Bose–Hubbard model on the anisotropic triangular lattice at filling 1/4

Each site of the infinite anisotropic triangular lattice (parallel chains, joined by zigzag bonds) holds any number of bosons, n = b†b. A site has 2 chain bonds and 4 zigzag bonds.
H = −Σ_chain K_ij − 2 Σ_zigzag K_ij + Σ u_i, with K_ij = b_i†b_j + h.c. and u = 10n(n − 1).
Bound e, the lowest energy per site at mean density ⟨n⟩ = 1/4.

Bounds and percentage ranges are rounded outwards (lower ends down, upper ends up). Gaps and other percentages come from the printed numbers.

Anderson's bound writes H as a sum of overlapping cluster Hamiltonians h, each at least its lowest level. A chemical potential handles the density: replacing u by v = u + 10n shifts e by 2.5. Each h conserves N = Σ n, so small N can be diagonalized (levels at or near the minimum are rounded down, to certified floors). For the tail of large N, h is bounded by a sum of one-site floors, since ±K_ij ≤ n_i + n_j.
A chain bond has h = −K₁₂ + 0.1(v₁ + v₂). On |1, 1⟩, |2, 0⟩ (symmetrized) it is [2, −2; −2, 4]. For N = 0…2 the lowest levels are 0, −0.0001, 0.764. For whole n the floor is n² − n ≥ 0 on each end, so h ≥ 0 for all N.
A zigzag bond has 2 times the h of a chain bond.
So e ≥ −2.5 − 0.0001 + 2 × (−0.0002) ≥ −2.501.

For the star of bonds around a site, let h be 0.53u + 4.22n at the centre, plus the mean of 0.1u + 0.8n − K over its 2 chain neighbours, plus the mean of 0.37u + 3.31n − 4K over its 4 zigzag neighbours. For N = 0…5 the lowest levels are 0, −0.2521, −0.2523, −0.075, 0.266, 0.791, and none is below 1.533 from there to N = 8. For whole n the floor is 5.3n² − 6.08n ≥ n − 1.78 on the centre, 0.5n² − 0.6n ≥ n − 1.2 on each of 2 tips and 0.925n² − 1.0975n ≥ n − 1.1725 on each of 4 tips, so h ≥ N − 8.87, which is at least 0.13 from N = 9 on. The stars add up to H with u replaced by u + 8.33n, so e ≥ −2.0825 − 0.2523 ≥ −2.335.

Trial states bound e from above. The best Gutzwiller product of one-site states that was found has probabilities P(0), P(1), … ≈ 0.759, 0.233, 0.008, <0.001, … with |⟨b⟩| = 0.48. From its unrounded amplitudes, on-site energy 0.169 and hopping −2.342 give e ≤ −2.173. Products of clusters of 2 sites, holding 1/4 of the zigzag bonds, give −2.178. Those of 3 sites, holding 1/3 of the chain bonds and 1/3 of the zigzag bonds, give −2.182. Those of 4 sites, holding 1/4 of the chain bonds and 1/2 of the zigzag bonds, give −2.186.

In the table, a cluster's bonds first have equal weights within a class, each with its share of its ends. Then each u, n and bond gets its own weight. The chemical potential is optimized for every entry. Sectors up to the listed N are certified one by one, on symmetric states, which hold the lowest level by Perron–Frobenius. A double star is a bond and every bond that touches it. A star's rim is the bonds among its tips. 'With all neighbours' adds every adjacent site, and all bonds among them. Gaps from the reweighted bounds to −2.186 are relative to T = 2.34, the size of the hopping energy in the cluster product.
clusters | sites | N ≤ | states in the largest sector | e ≥ (equal) | e ≥ (reweighted) | gap | seconds
bonds | 2, 2 | 24 | 13 | −2.501 | −2.501 | 13% | 0.2
triangles | 3 | 4 | 9 | −2.501 | −2.501 | 13% | 0.06
two triangles on one bond | 4, 4 | 5 | 28 | −2.501 | −2.501 | 13% | 0.1
stars | 7 | 9 | 403 | −2.336 | −2.335 | 6.4% | 0.5
stars with their rims | 7 | 9 | 1330 | −2.341 | −2.334 | 6.3% | 0.7
double stars | 10, 10 | 12 | 58728 | −2.301 | −2.295 | 4.7% | 25
bonds with all neighbours | 10, 10 | 12 | 147070 | −2.305 | −2.293 | 4.6% | 110

For the bonds with all neighbours, leaving the weights of n, of u or of the bonds unoptimized gives −2.303, −2.301 or −2.304. With all weights free, also making equivalent sites agree on every P(n) up to n = 4 adds nothing visible. Thus −2.293 ≤ e ≤ −2.186, and the Gutzwiller bound is too high by 0.55% to 5.2% of T.

With the hopping scaled by s, using reweighted stars with their rims:
s | e ≥ | Gutzwiller e ≤ | its largest |⟨b⟩|
1/4 | −0.558 | −0.495 | 0.46
1/2 | −1.138 | −1.031 | 0.47
3/4 | −1.732 | −1.593 | 0.48
5/4 | −2.941 | −2.763 | 0.49
3/2 | −3.553 | −3.361 | 0.49
2 | −4.783 | −4.571 | 0.49
As e is concave in s, the true hopping energy at s = 1 is at least (−4.783 + 2.186)/1 = −2.597 and at most (−2.186 + 0.558)/0.75 < −2.170.